Free energy of the Ising antiferromagnet on the maple-leaf lattice with two types of bond

The infinite maple-leaf lattice has sites A to F in each cell (x,y). With a bare letter meaning cell 0, the bonds of type 1 are the translates of A–B, A–C, A–D, A–E(0,−1), B–C, B–D(−1,0), B–F(0,−1), C–E(−1,0), C–F, D–E, D–F and E–F; those of type 2 are the translates of A–F(0,−1), B–E(−1,0) and C–D. Each site has a spin + or −, and δᵢⱼ is 1 for equal spins and 0 otherwise. The Boltzmann weight has a factor (3/4)^δᵢⱼ for each bond of type 1 and (1/6)^δᵢⱼ for each bond of type 2. Up to a shift of the energy's zero, that is H = −ΣJσᵢσⱼ with βJ₁ = −0.144 and βJ₂ = −0.896. Z sums these weights on a box of N sites with free boundaries. Bound p = lim (ln Z)/N, which is −βf per site.

Bounds are rounded outwards (lower ones down, upper ones up). Gaps and percentages come from the printed numbers.

The best product state found is uniform. By Gibbs–Bogoliubov, p is at least any state's entropy plus its mean log weight, here ln 2 + ln(3/4) + (1/4) ln(1/6), so p ≥ −0.0425.

Order the sites by y, then x, then letter, and write the weight as a product of one factor W per site, which depends on that site and on a few earlier ones, its shield. Summing over the last site turns its W into a number R(shield), and so on backwards, so each site multiplies Z by between min R and max R. Moving a positive factor from some sites in one W to their translates in another leaves p unchanged, and can make R more even. Each site is numbered 0, and its shield 1, 2, … is the first k of its list, but always includes those before the semicolon, with which it interacts.
A: F(0,−1), E(0,−1); E(−1,0), D(−1,0), F(1,−1), E(1,−1), F(2,−1), F(−1,0), E(2,−1), F(3,−1)
B: A, E(−1,0), D(−1,0), F(0,−1); F(1,−1), E(1,−1), F(−1,0), F(2,−1), E(2,−1), F(−2,0)
C: B, A, E(−1,0); F(1,−1), E(1,−1), F(−1,0), F(2,−1), E(2,−1), F(−2,0), F(3,−1)
D: C, A; F(1,−1), E(1,−1), F(2,−1), F(−1,0), E(−1,0), E(2,−1), F(3,−1), F(−2,0)
E: D; F(1,−1), C, E(1,−1), F(2,−1), F(−1,0), E(2,−1), E(−1,0), F(3,−1), F(−2,0)
F: E, D, C; F(−1,0), E(−1,0), F(2,−1), F(−2,0), F(1,−1), E(−2,0), E(1,−1)
Shield states are listed up to reversing all spins.

With nothing moved, only the sites that interact with site 0 matter.
A: W = (3/4)^δ₀₂ · (1/6)^δ₀₁, so R(++) = 1/8 + 1 = 9/8, R(+−) = 1/6 + 3/4 = 11/12.
B: W = (3/4)^(δ₀₁ + δ₀₃ + δ₀₄) · (1/6)^δ₀₂, so R(++++) = 9/128 + 1 = 137/128, R(+++−) = R(++−+) = R(+−−−) = 3/32 + 3/4 = 27/32, R(++−−) = R(+−+−) = R(+−−+) = 1/8 + 9/16 = 11/16, R(+−++) = 27/64 + 1/6 = 113/192.
C: W = (3/4)^(δ₀₁ + δ₀₂ + δ₀₃), so R(+++) = 27/64 + 1 = 91/64, R(++−) = R(+−+) = R(+−−) = 9/16 + 3/4 = 21/16.
D: W = (3/4)^δ₀₂ · (1/6)^δ₀₁, so R(++) = 1/8 + 1 = 9/8, R(+−) = 1/6 + 3/4 = 11/12.
E: W = (3/4)^δ₀₁, and R = 3/4 + 1 = 7/4 always.
F: W = (3/4)^(δ₀₁ + δ₀₂ + δ₀₃), so R(+++) = 27/64 + 1 = 91/64, R(++−) = R(+−+) = R(+−−) = 9/16 + 3/4 = 21/16.
Hence 11/12 × 113/192 × 21/16 × 11/12 × 7/4 × 21/16 ≤ e^(6p) ≤ 9/8 × 137/128 × 91/64 × 9/8 × 7/4 × 91/64, and 0.066 ≤ p ≤ 0.262.

At k = 1, move factors from 1,2 of A to 0,1 of F; 2,3 of B to 0,1 of E; 1,3 of C to 0,2 of B; 1,2 of D to 0,2 of C and 2,3 of F to 0,1 of D.
A: W = (3/4)^δ₀₂ · (1/6)^δ₀₁ · (4/5)^δ₁₂, so R(++) = 1/10 + 4/5 = 9/10, R(+−) = 1/6 + 3/4 = 11/12.
B: W = (3/4)^(δ₀₁ + δ₀₃ + δ₀₄) · (1/6)^δ₀₂ · (5/6)^δ₂₃ · (17/16)^δ₀₂, so R(++++) = 0.0623 + 0.8333 = 0.8956, R(+++−) = R(+−−−) = 0.0830 + 0.6250 = 0.7080, R(++−+) = 0.0996 + 0.7500 = 0.8496, R(++−−) = R(+−+−) = 0.1328 + 0.5625 = 0.6953, R(+−++) = 0.4219 + 0.1771 = 0.5990, R(+−−+) = 0.46875 + 0.11068 ≈ 0.5794.
C: W = (3/4)^(δ₀₁ + δ₀₂ + δ₀₃) · (16/17)^δ₁₃ · (11/9)^δ₀₂, so R(+++) = 33/68 + 16/17 = 97/68, R(++−) = R(+−−) = 11/16 + 3/4 = 23/16, R(+−+) = 9/17 + 44/51 = 71/51.
D: W = (3/4)^δ₀₂ · (1/6)^δ₀₁ · (9/11)^δ₁₂ · (27/26)^δ₀₁, so R(++) = 0.1062 + 0.8182 = 0.9244, R(+−) = 0.1731 + 0.7500 = 0.9231.
E: W = (3/4)^δ₀₁ · (6/5)^δ₀₁, and R = 9/10 + 1 = 19/10 always.
F: W = (3/4)^(δ₀₁ + δ₀₂ + δ₀₃) · (5/4)^δ₀₁ · (26/27)^δ₂₃, so R(+++) = 0.508 + 0.963 = 1.471, R(++−) = R(+−+) = 0.703 + 0.750 = 1.453, R(+−−) = 0.90278 + 0.54167 ≈ 1.444.
Hence, rounding outwards, 9/10 × 0.5794 × 71/51 × 0.9230 × 19/10 × 1.444 ≤ e^(6p) ≤ 11/12 × 0.8956 × 23/16 × 0.9244 × 19/10 × 1.471, and 0.101 ≤ p ≤ 0.186.

At k = 2, move factors from 1,2 of A to 0,1 of F; 2,3 of B to 0,1 of E; 2,4 of B to 0,2 of E; 1,2 of C to 0,1 of B; 1,3 of C to 0,2 of B; 1,2 of D to 0,2 of C; 2,3 of F to 0,1 of D and 1,2 of F to 0,1 of E.
A: W = (3/4)^δ₀₂ · (1/6)^δ₀₁ · (9/11)^δ₁₂, so R(++) = 9/88 + 9/11 = 81/88, R(+−) = 1/6 + 3/4 = 11/12.
B: W = (3/4)^(δ₀₁ + δ₀₃ + δ₀₄) · (1/6)^δ₀₂ · (4/5)^δ₂₃ · (9/11)^δ₂₄ · (64/63)^δ₀₁ · (22/21)^δ₀₂, so R(++++) = 0.0490 + 0.6545 = 0.7035, R(+++−) = 0.6798, R(++−+) = 0.6953, R(++−−) = 0.6955, R(+−++) = 0.6032, R(+−+−) = 0.5747, R(+−−+) = 0.4571 + 0.1048 = 0.5619, R(+−−−) = 0.5630.
C: W = (3/4)^(δ₀₁ + δ₀₂ + δ₀₃) · (63/64)^δ₁₂ · (21/22)^δ₁₃ · (11/9)^δ₀₂, so R(+++) = 0.484 + 0.940 = 1.424, R(++−) = 0.677 + 0.738 = 1.415, R(+−+) = 0.537 + 0.875 = 1.412, R(+−−) = 0.750 + 0.688 = 1.438.
D: W = (3/4)^δ₀₂ · (1/6)^δ₀₁ · (9/11)^δ₁₂ · (22/21)^δ₀₁, so R(++) = 3/28 + 9/11 = 285/308, R(+−) = 11/63 + 3/4 = 233/252.
E: W = (3/4)^δ₀₁ · (5/4)^δ₀₁ · (11/9)^δ₀₂ · (65/64)^δ₀₁, so R(++) = 1.164 + 1 = 2.164, R(+−) = 0.952 + 1.222 = 2.174.
F: W = (3/4)^(δ₀₁ + δ₀₂ + δ₀₃) · (11/9)^δ₀₁ · (21/22)^δ₂₃ · (64/65)^δ₁₂, so R(+++) = 0.48462 + 0.93986 ≈ 1.424, R(++−) = 0.677 + 0.738 = 1.415, R(+−+) = 0.688 + 0.750 = 1.438, R(+−−) = 0.875 + 0.537 = 1.412.
Hence, rounding outwards, 11/12 × 0.5619 × 1.411 × 233/252 × 2.163 × 1.411 ≤ e^(6p) ≤ 81/88 × 0.7036 × 1.438 × 285/308 × 2.175 × 1.438, and 0.119 ≤ p ≤ 0.166.

Next, arbitrary moved factors are optimized for each side separately, the lower one by a local search. The upper bound is then the Markov entropy decomposition, which replaces the entropy per site by that of a site given its shield. Gaps are relative to Δ = p + 0.0425, the gain over uniformly random states, which is 0.184 at the midpoint of the best bounds.
k | shield states | p ≥ | p ≤ | gap/Δ | time
1 | 21 | 0.135 | 0.149 | 7.6% | 0.1 s
2 | 22 | 0.136 | 0.148 | 6.5% | 0.1 s
3 | 28 | 0.1402 | 0.1438 | 2.0% | 0.1 s
4 | 48 | 0.14191 | 0.14205 | 0.076% | 0.1 s
6 | 192 | 0.1419765 | 0.1419843 | 0.0042% | 0.2 s
8 | 768 | 0.14198021 | 0.14198050 | 0.00016% | 0.7 s
10 | 3,072 | 0.141980328 | 0.141980382 | 2.9×10⁻⁵% | 13 s

The Bethe approximation, 0.1566, lies 7.9% of Δ above the best upper bound. At k = 6, the upper bound is 0.262 with nothing moved, no better with one-site factors, 0.1420726 with pairs, no better with triples and 0.1419843 with four-site factors, as with all factors.

The local distribution that attains the k = 10 upper bound has, uncertified, ⟨δᵢⱼ⟩ = 0.479 on type 1 and ⟨δᵢⱼ⟩ = 0.153 on type 2, against 0.500 and 0.500 in the product state. With the weight (1/6)^(δᵢⱼ) changed to w^(δᵢⱼ), w = 250/1503 gives p ≤ 0.141827648 and w = 167/1000 gives p ≤ 0.142133374. As p is convex in ln w, with slope (1/2)⟨δᵢⱼ⟩ on type 2, chords to p ≥ 0.141980328 prove 0.15283 ≤ ⟨δᵢⱼ⟩ ≤ 0.15320, averaged over bonds of type 2.